Handy–Bessis bounds for a superconducting island with Josephson energy −10 cos φ − 2 cos 2φ − 4 sin 2φ

A superconducting island has H = 4n² + V in units of its charging energy e²/2C, with V = −10 cos φ − 2 cos 2φ − 4 sin 2φ. The phase φ has period 2π, and n = −i d/dφ counts Cooper pairs, with no cut-off. V has a local minimum of −13.5 at φ ≈ 0.354; a local maximum of 11.3 at φ ≈ 2.49. Bound the lowest level, E₀.

Bounds, including derived ones, are rounded outwards (lower ones down, upper ones up). Widths come from the printed numbers.

The lowest state has no node, so cₜ = ∫ψ cos tφ dφ and sₜ = ∫ψ sin tφ dφ are the moments of a positive measure. For a test function h, (H − E)h = R with
  R = −4h″ + (−10 cos φ − 2 cos 2φ − 4 sin 2φ − E)h.
At E = E₀, ∫Rψ dφ = 0. Taking h = cos tφ and sin tφ gives
  −cₜ₊₂ − 5cₜ₊₁ + [4t² − E]cₜ − 5cₜ₋₁ − cₜ₋₂ − 2sₜ₊₂ + 2sₜ₋₂ = 0
  2cₜ₊₂ − 2cₜ₋₂ − sₜ₊₂ − 5sₜ₊₁ + [4t² − E]sₜ − 5sₜ₋₁ − sₜ₋₂ = 0
With c₀ = 1, in terms of E, c₁, s₁ and c₂,
  s₂ = −0.25E − 2.5c₁ − 0.5c₂
  s₃ = −2 + 0.25E + 3.3c₁ − 0.4Ec₁ + 0.2s₁ − 0.2Es₁ − 1.5c₂
  c₃ = −1 − 0.5E − 3.6c₁ − 0.2Ec₁ − 2.4s₁ + 0.4Es₁ − 2c₂
  s₄ = 3.2 − 0.05E + 0.05E² − 6.1c₁ + 1.3Ec₁ + 3.6s₁ − 0.6Es₁ + 10.3c₂ − 0.3Ec₂
  c₄ = −2.4 + 2.6E − 0.1E² + 25.2c₁ − 1.6Ec₁ + 4.8s₁ − 0.8Es₁ + 5.4c₂ − 0.4Ec₂

Their Toeplitz matrix must be positive. Where that fails, some h has R > 0, which the integral above forbids at E₀. At E = −9.4,
  h = 3.7 − 0.4 sin φ + cos 2φ + sin 2φ
  h″ = 0.4 sin φ − 4 cos 2φ − 4 sin 2φ
  R = 31.78 − 41.2 cos φ − 10.76 sin φ + 18 cos 2φ + 12.6 sin 2φ − 5.8 cos 3φ − 4.6 sin 3φ + cos 4φ − 3 sin 4φ
R is positive, with minimum 1.6 at φ ≈ 0.311. As h > 0 too, the local energy E + R/h exceeds E, and E₀ > −9.4 (Barta).
At E = −7.33,
  h = 19500 + 22200 cos φ + 5300 sin φ + 7000 cos 2φ + 5200 sin 2φ + 1000 cos 3φ + 1600 sin 3φ + cos 4φ + 500 sin 4φ
  h″ = −22200 cos φ − 5300 sin φ − 28000 cos 2φ − 20800 sin 2φ − 9000 cos 3φ − 14400 sin 3φ − 16 cos 4φ − 8000 sin 4φ
  R = 14535 − 15474 cos φ − 4651 sin φ + 7309 cos 2φ + 8318 sin 2φ − 3275 cos 3φ − 8872 sin 3φ − 1528.67 cos 4φ + 8465 sin 4φ + 2195 cos 5φ − 6100 sin 5φ + 999 cos 6φ − 502 sin 6φ
R is positive, with minimum 760 at φ ≈ 0.331. Also h > 0, so E₀ > −7.33.
At E = −7,
  h = −15000 − 20300 cos φ − 4900 sin φ − 5700 cos 2φ − 4200 sin 2φ − 1000 cos 3φ − 1500 sin 3φ − cos 4φ − 400 sin 4φ
  h″ = 20300 cos φ + 4900 sin φ + 22800 cos 2φ + 16800 sin 2φ + 9000 cos 3φ + 13500 sin 3φ + 16 cos 4φ + 6400 sin 4φ
  R = 10600 − 10700 cos φ + 2300 sin φ + 6201 cos 2φ − 4202 sin 2φ − 3995 cos 3φ + 4000 sin 3φ + 2229 cos 4φ − 5300 sin 4φ − 1995 cos 5φ + 5500 sin 5φ − 799 cos 6φ + 402 sin 6φ
R is positive, with minimum 140 at φ ≈ 0.907. Here h changes sign at φ ≈ −2.75 and 2.68. Kept only where h < 0, so that hR < 0, the test function is a trial state of energy below E, so E₀ < −7.
The table has the best bounds found as more moments are used, each with an exactly checked h. Diagonalization guides the search for E. The interval's width is relative to the first excitation energy, E₁ − E₀ ≈ 10.1.

moments up to | matrix size | E₀ | width | seconds
harmonic 2 | 3 | [−13.6, 11.4] | 2.5 | 0.02
harmonic 4 | 5 | [−8.8, −3.8] | 0.50 | 0.02
harmonic 6 | 7 | [−7.29, −7.03] | 0.026 | 0.05
harmonic 8 | 9 | [−7.1649, −7.1590] | 5.8×10⁻⁴ | 0.06
harmonic 10 | 11 | [−7.161981, −7.161909] | 7.1×10⁻⁶ | 0.09
harmonic 12 | 13 | [−7.1619454, −7.1619448] | 5.9×10⁻⁸ | 0.1

Perturbation theory about the free island multiplies its lowest state by 1 + h₁ + h₂ + …, with
  h₁ = 2.5 cos φ + 0.125 cos 2φ + 0.25 sin 2φ
  h₂ = (3600 cos φ + 7200 sin φ + 3600 cos 2φ + 400 cos 3φ + 800 sin 3φ − 27 cos 4φ + 36 sin 4φ)/4608
Its partial sums, of the terms as rounded, compare with the best bounds on E₀ as follows.

order | energy term | sum | (sum − nearer bound)/(E₁ − E₀)
0 and 1 | 0 | 0 | 0.71
2 | −105/8 ≈ −13.13 | −13.13 | −0.59
3 | −75/16 ≈ −4.69 | −17.82 | −1.1
4 | ≈ 29.86 | 12.04 | 1.9
5 | ≈ 36.48 | 48.52 | 5.5
6 | ≈ −137.40 | −88.88 | −8.1

Let E* be the lowest level for V = −10 cos φ − 2 cos 2φ − 2 sin 2φ. With test functions h,
  R = −4h″ + (−10 cos φ − 2 cos 2φ − 2 sin 2φ − E)h
  −cₜ₊₂ − 5cₜ₊₁ + [4t² − E]cₜ − 5cₜ₋₁ − cₜ₋₂ − sₜ₊₂ + sₜ₋₂ = 0
  cₜ₊₂ − cₜ₋₂ − sₜ₊₂ − 5sₜ₊₁ + [4t² − E]sₜ − 5sₜ₋₁ − sₜ₋₂ = 0
  s₂ = −0.5E − 5c₁ − c₂
  s₃ = −2.5 + 1.25E + 13.5c₁ − 0.5Ec₁ + 2s₁ − 0.5Es₁
  c₃ = −2.5 − 1.25E − 10.5c₁ − 0.5Ec₁ − 3s₁ + 0.5Es₁ − 5c₂
At E = −8.5,
  h = 3.2 − 0.3 sin φ + cos 2φ + 0.5 sin 2φ
  h″ = 0.3 sin φ − 4 cos 2φ − 2 sin 2φ
  R = 25.7 − 36.7 cos φ − 6.55 sin φ + 18.1 cos 2φ + 7.35 sin 2φ − 5.3 cos 3φ − 2.2 sin 3φ − 0.5 cos 4φ − 1.5 sin 4φ
R is positive, with minimum 0.90 at φ ≈ 0.166. Also h > 0, so E* > −8.5.
At E = −3,
  h = −1 − 4 cos φ − cos 2φ − 0.4 sin 2φ
  h″ = 4 cos φ + 4 cos 2φ + 1.6 sin 2φ
  R = 18.4 − 9 cos φ + 6 sin φ + 3 cos 2φ − 5.6 sin 2φ + 9 cos 3φ + 6 sin 3φ + 0.6 cos 4φ + 1.4 sin 4φ
R is positive, with minimum 2.0 at φ ≈ 1.10. Here h changes sign at φ ≈ ±1.57, so E* < −3.
Moments up to harmonic 12 put E* in [−6.7541508, −6.7541506], and E* − E₀ in [0.4077940, 0.4077948].